TE gap above band 1 of a centred rectangular photonic crystal of round holes, with plane group c2mm

Light in the plane of an infinite crystal obeys −∇·(∇H/ε) = (2πν)² H, for the field perpendicular to the plane, where ν is 1 over the vacuum wavelength. The cell is spanned by perpendicular vectors of lengths 1 and 1.5, with the extra translation (1/2, 1/2). With centres in fractional coordinates, ε = 1 in a disc of radius 0.37 centred at (0, 0); and ε = 12 elsewhere. Bound max ν₁(k) and min ν₂(k) over the Brillouin zone.

Bounds, including that on |k|, are rounded outwards (lower ones down, upper ones up). So are the percentages that bound gap/midgap, which come from the printed bounds on ν.

Wave vectors are listed in the reciprocal basis, so exp(2πi G·r) is periodic for integers G = (h, j) with h + j even, and |G|² = h² + (4/9)j². The discs fill f = 2×π×0.37²/1.5 ≈ 0.5734 of the cell. So 1/ε has mean 0.6090 and Fourier coefficients (11/12) × f F S, where F = 2J₁(x)/x at x = 2π|G| × radius, and S is the mean of exp(−2πi G·r) over the centres. These are the first few, with each entry calculated from unrounded values:

G | G² | x | F | S | coefficient
(1, 1) | 13/9 | 2.79 | 0.295 | 1 | 0.1549
(0, 2) | 16/9 | 3.10 | 0.194 | 1 | 0.1021
(2, 0) | 4 | 4.65 | −0.115 | 1 | −0.0606
(1, 3) | 5 | 5.20 | −0.132 | 1 | −0.0694
(2, 2) | 52/9 | 5.59 | −0.120 | 1 | −0.0631
(0, 4) | 64/9 | 6.20 | −0.075 | 1 | −0.0395
(3, 1) | 85/9 | 7.14 | 0.011 | 1 | 0.0056

Write [g] for a function's matrix in the kept plane waves. Ritz's method, with [1/ε], gives upper bounds. By Cauchy–Schwarz, multiplication by a positive g is at least the operator that is [1/g]⁻¹ on those waves and 0 on the rest. Apply that to g = 1/ε − 1/c, with a constant c > 12. The omitted waves then decouple and see ε = c. So replacing [1/ε] by 1/c + [1/g]⁻¹ gives lower bounds, so long as each omitted wave has |k + G|² ≥ cν².

For example, at k = (1/2, 1/2) keep the two waves with |k + G|² = 13/36, the next having 1.25. The better standing wave puts 0.5734 − 0.1690 of its squared gradient in the discs, so its Ritz value is ν² ≈ (13/36)×(0.4044/1 + 0.5956/12), and ν₁ ≤ 0.405. For ν = 0.203, c ≈ 30.33, and the replacement's smaller eigenvalue is 1/c + 1/(0.4044×1.0341 + 0.5956×19.856) ≈ 0.1146, at least ν²/|k|² ≈ 0.1141. So ν₁ ≥ 0.203 there.

Symmetry and time reversal leave 1/4 of the zone, a quadrilateral with corners Γ = (0, 0), (0, 1), (13/18, 0) and (5/18, 1). There |k| ≤ 0.723, so c = (least omitted |G| − 0.723)²/0.55², rounded down, serves up to ν = 0.55. The usual inverse rule, [ε]⁻¹, is the limit c → ∞, which has no such guarantee. Where a coarse search puts the edges:

waves | next G² | c | ν₁ at (5/24, 1) | ν₂ at (1/2, 1/2) | ν₂ by the inverse rule | time
19 | 85/9 | 18.2 | [0.253, 0.378] | [0.364, 0.508] | 0.404 | 4 ms
63 | 256/9 | 70.2 | [0.266, 0.300] | [0.401, 0.455] | 0.404 | 7 ms
201 | 85 | 238 | [0.268, 0.283] | [0.406, 0.434] | 0.407 | 43 ms
597 | 256 | 771 | [0.2685, 0.2763] | [0.408, 0.424] | 0.408 | 0.5 s

With 597 waves, the symmetry points and corners have:

k | vacuum ν² | ν₁ | ν₂
Γ | 0, 13/9 (×4) | [0.000, 0.001] | [0.518, 0.539]
(1/2, 1/2) | 13/36 (×2) | [0.229, 0.236] | [0.408, 0.424]
(0, 1) | 4/9 (×2) | [0.263, 0.272] | [0.450, 0.466]
(13/18, 0) | 0.52 (×3) | [0.268, 0.276] | [0.431, 0.449]

The quadratic form is convex in k. So on a triangle, the top Ritz value in the centre's lowest state is greatest at a corner, and bounds ν₁ from above. Five triangles give ν₁ ≤ 0.385:

corners | its ν there
Γ, (0, 1), (5/18, 1) | 0.323, 0.350, 0.385
Γ, (13/36, 0), (1/2, 1/2) | 0.203, 0.195, 0.349
Γ, (1/2, 1/2), (5/36, 1/2) | 0.202, 0.348, 0.198
(5/36, 1/2), (1/2, 1/2), (5/18, 1) | 0.258, 0.298, 0.347
(13/36, 0), (13/18, 0), (1/2, 1/2) | 0.256, 0.347, 0.301

For ν₂, take the lower-bound form, replace it by its tangent in k at the centre, and add a large penalty, of rank one, on its own lowest state there. The least eigenvalue is then at most ν₂², and concave in k, so it's least at a corner. Five triangles give ν₂ ≥ 0.349:

corners | its ν there
Γ, (0, 1), (5/18, 1) | 0.490, 0.396, 0.362
Γ, (13/36, 0), (1/4, 1/4) | 0.514, 0.454, 0.472
Γ, (1/2, 1/2), (5/18, 1) | 0.497, 0.355, 0.349
(1/4, 1/4), (13/36, 0), (1/2, 1/2) | 0.471, 0.459, 0.366
(13/36, 0), (13/18, 0), (1/2, 1/2) | 0.445, 0.390, 0.388

Now bisect the worst cell repeatedly, each half keeping its parent's bound if that is better.

triangles | max ν₁ ≤ | min ν₂ ≥ | gap/midgap ≥ | time
2 + 2 | 0.448 | 0.229 | not proved | 0.5 s
5 + 5 | 0.385 | 0.349 | not proved | 1.8 s
20 + 20 | 0.307 | 0.396 | 25.3% | 7.2 s
80 + 80 | 0.277 | 0.408 | 38.2% | 28 s

So 0.277 < ν < 0.408 has no TE mode. Conversely ν₁ ≥ 0.2685 at (5/24, 1) and ν₂ ≤ 0.424 at (1/2, 1/2), which encloses both edges and limits the ratio to 45.0%. Before rounding, the cutoff's uncertainty in those two levels makes up 96% of the enclosures' combined width. The Ritz states of ν₁ at (13/18, 0) and ν₂ at (1/2, 1/2) hold 91% and 51% of their electric energy where ε = 12.

TM modes fill this gap: band 2 runs from below 0.263 at (0, 1) to above 0.388 at Γ and band 3 runs from below 0.381 at (13/18, 0) to above 0.43 at (1/2, 1/2).

With 299 waves and other sizes:

radius | max ν₁ | min ν₂
0.31 | [0.234, 0.241] | [0.315, 0.331]
0.35 | [0.253, 0.265] | [0.372, 0.392]
0.39 | [0.284, 0.307] | [0.445, 0.469]
0.43 | [0.368, 0.445] | [0.522, 0.543]

Raising ε anywhere lowers every frequency, so 0.307 < ν < 0.372 stays free of TE modes even if each radius errs independently by up to 0.02.